Testing the pair occupations of five fermion modes

Let pᵢ = ⟨nᵢ⟩ and pᵢⱼ = ⟨nᵢnⱼ⟩, in percent. Does any state, with any mixture of particle numbers, have these values?
  (a) p₁ = 40, p₂ = 55, p₃ = 40, p₄ = 40, p₅ = 25, p₁₂ = 15, p₁₃ = 5, p₁₄ = 10, p₁₅ = 5, p₂₃ = 20, p₂₄ = 15, p₂₅ = 5, p₃₄ = 10, p₃₅ = 0, p₄₅ = 5
  (b) p₁ = 50, p₂ = 75, p₃ = 85, p₄ = 30, p₅ = 85, p₁₂ = 50, p₁₃ = 50, p₁₄ = 25, p₁₅ = 50, p₂₃ = 70, p₂₄ = 30, p₂₅ = 70, p₃₄ = 25, p₃₅ = 85, p₄₅ = 25
  (c) p₁ = 42, p₂ = 28, p₃ = 40, p₄ = 42, p₅ = 48, p₁₂ = 10, p₁₃ = 8, p₁₄ = 18, p₁₅ = 18, p₂₃ = 0, p₂₄ = 4, p₂₅ = 6, p₃₄ = 10, p₃₅ = 14, p₄₅ = 20
  (d) p₁ = 35, p₂ = 65, p₃ = 40, p₄ = 60, p₅ = 55, p₁₂ = 25, p₁₃ = 35, p₁₄ = 35, p₁₅ = 30, p₂₃ = 25, p₂₄ = 25, p₂₅ = 45, p₃₄ = 40, p₃₅ = 30, p₄₅ = 30

(a) A two-body density matrix must obey the N-representability conditions D, G and Q. Their diagonal parts say that a pair's four outcomes have nonnegative probabilities, pᵢⱼ, pᵢ − pᵢⱼ, pⱼ − pᵢⱼ and 100 − pᵢ − pⱼ + pᵢⱼ:
modes | both | first only | second only | neither
1 2 | 15 | 25 | 40 | 20
1 3 | 5 | 35 | 35 | 25
1 4 | 10 | 30 | 30 | 30
1 5 | 5 | 35 | 20 | 40
2 3 | 20 | 35 | 20 | 25
2 4 | 15 | 40 | 25 | 20
2 5 | 5 | 50 | 20 | 25
3 4 | 10 | 30 | 30 | 30
3 5 | 0 | 40 | 25 | 35
4 5 | 5 | 35 | 20 | 40
For three modes, the unknown ⟨nᵢnⱼnₖ⟩ cancels between opposite outcomes. All three agree with probability 100 − pᵢ − pⱼ − pₖ + pᵢⱼ + pᵢₖ + pⱼₖ (the T1 condition), and i alone differs with pᵢ − pᵢⱼ − pᵢₖ + pⱼₖ (T2):
modes | agree | each alone differs
1 2 3 | 5 | 40, 25, 30
1 2 4 | 5 | 30, 35, 30
1 2 5 | 5 | 25, 40, 30
1 3 4 | 5 | 35, 35, 25
1 3 5 | 5 | 30, 40, 25
1 4 5 | 15 | 30, 30, 25
2 3 4 | 10 | 30, 25, 35
2 3 5 | 5 | 30, 25, 40
2 4 5 | 5 | 40, 25, 30
3 4 5 | 10 | 35, 25, 30

All pass. But X = n₁ + n₂ + 2n₃ + n₄ + 2n₅ − 2 is a whole number, so X(X − 1)/2 ≥ 0. As n² = n, its mean in percent would be
  300 − 2p₁ − 2p₂ − 3p₃ − 2p₄ − 3p₅ + p₁₂ + 2p₁₃ + p₁₄ + 2p₁₅ + 2p₂₃ + p₂₄ + 2p₂₅ + 2p₃₄ + 4p₃₅ + 2p₄₅ = 300 − 80 − 110 − 120 − 80 − 75 + 15 + 10 + 10 + 10 + 40 + 15 + 10 + 20 + 10 = −25,
so no state has these values.

(b) For pairs:
modes | both | first only | second only | neither
1 2 | 50 | 0 | 25 | 25
1 3 | 50 | 0 | 35 | 15
1 4 | 25 | 25 | 5 | 45
1 5 | 50 | 0 | 35 | 15
2 3 | 70 | 5 | 15 | 10
2 4 | 30 | 45 | 0 | 25
2 5 | 70 | 5 | 15 | 10
3 4 | 25 | 60 | 5 | 10
3 5 | 85 | 0 | 0 | 15
4 5 | 25 | 5 | 60 | 10
For triples:
modes | agree | each alone differs
1 2 3 | 60 | 20, 5, 15
1 2 4 | 50 | 5, 20, 25
1 2 5 | 60 | 20, 5, 15
1 3 4 | 35 | 0, 35, 30
1 3 5 | 65 | 35, 0, 0
1 4 5 | 35 | 0, 30, 35
2 3 4 | 35 | 0, 20, 45
2 3 5 | 80 | 20, 0, 0
2 4 5 | 35 | 0, 45, 20
3 4 5 | 35 | 0, 65, 0

All pass, and a mixture of occupations has these values: 10% 00000, 15% 00101, 5% 01010, 20% 01101, 25% 11101, 25% 11111.

(c) For pairs:
modes | both | first only | second only | neither
1 2 | 10 | 32 | 18 | 40
1 3 | 8 | 34 | 32 | 26
1 4 | 18 | 24 | 24 | 34
1 5 | 18 | 24 | 30 | 28
2 3 | 0 | 28 | 40 | 32
2 4 | 4 | 24 | 38 | 34
2 5 | 6 | 22 | 42 | 30
3 4 | 10 | 30 | 32 | 28
3 5 | 14 | 26 | 34 | 26
4 5 | 20 | 22 | 28 | 30
For triples:
modes | agree | each alone differs
1 2 3 | 8 | 24, 26, 42
1 2 4 | 20 | 18, 32, 30
1 2 5 | 16 | 20, 30, 34
1 3 4 | 12 | 26, 40, 22
1 3 5 | 10 | 30, 36, 24
1 4 5 | 24 | 26, 22, 28
2 3 4 | 4 | 34, 34, 28
2 3 5 | 4 | 36, 32, 28
2 4 5 | 12 | 38, 24, 26
3 4 5 | 14 | 36, 26, 24

All pass. But X = n₁ + 2n₂ + 2n₃ + n₄ + n₅ − 2 is a whole number, so X(X − 1)/2 ≥ 0. Its mean in percent would be
  300 − 2p₁ − 3p₂ − 3p₃ − 2p₄ − 2p₅ + 2p₁₂ + 2p₁₃ + p₁₄ + p₁₅ + 4p₂₃ + 2p₂₄ + 2p₂₅ + 2p₃₄ + 2p₃₅ + p₄₅ = 300 − 84 − 84 − 120 − 84 − 96 + 20 + 16 + 18 + 18 + 8 + 12 + 20 + 28 + 20 = −8,
so no state has these values.

(d) For pairs:
modes | both | first only | second only | neither
1 2 | 25 | 10 | 40 | 25
1 3 | 35 | 0 | 5 | 60
1 4 | 35 | 0 | 25 | 40
1 5 | 30 | 5 | 25 | 40
2 3 | 25 | 40 | 15 | 20
2 4 | 25 | 40 | 35 | 0
2 5 | 45 | 20 | 10 | 25
3 4 | 40 | 0 | 20 | 40
3 5 | 30 | 10 | 25 | 35
4 5 | 30 | 30 | 25 | 15
For triples:
modes | agree | each alone differs
1 2 3 | 45 | 0, 50, 5
1 2 4 | 25 | 0, 50, 25
1 2 5 | 45 | 25, 25, 5
1 3 4 | 75 | 5, 0, 20
1 3 5 | 65 | 0, 5, 30
1 4 5 | 45 | 0, 25, 30
2 3 4 | 25 | 55, 0, 20
2 3 5 | 40 | 25, 30, 5
2 4 5 | 20 | 25, 50, 5
3 4 5 | 45 | 0, 20, 35

All pass, and a mixture of occupations has these values: 20% 00010, 5% 00110, 15% 01000, 25% 01001, 10% 10111, 5% 11110, 20% 11111.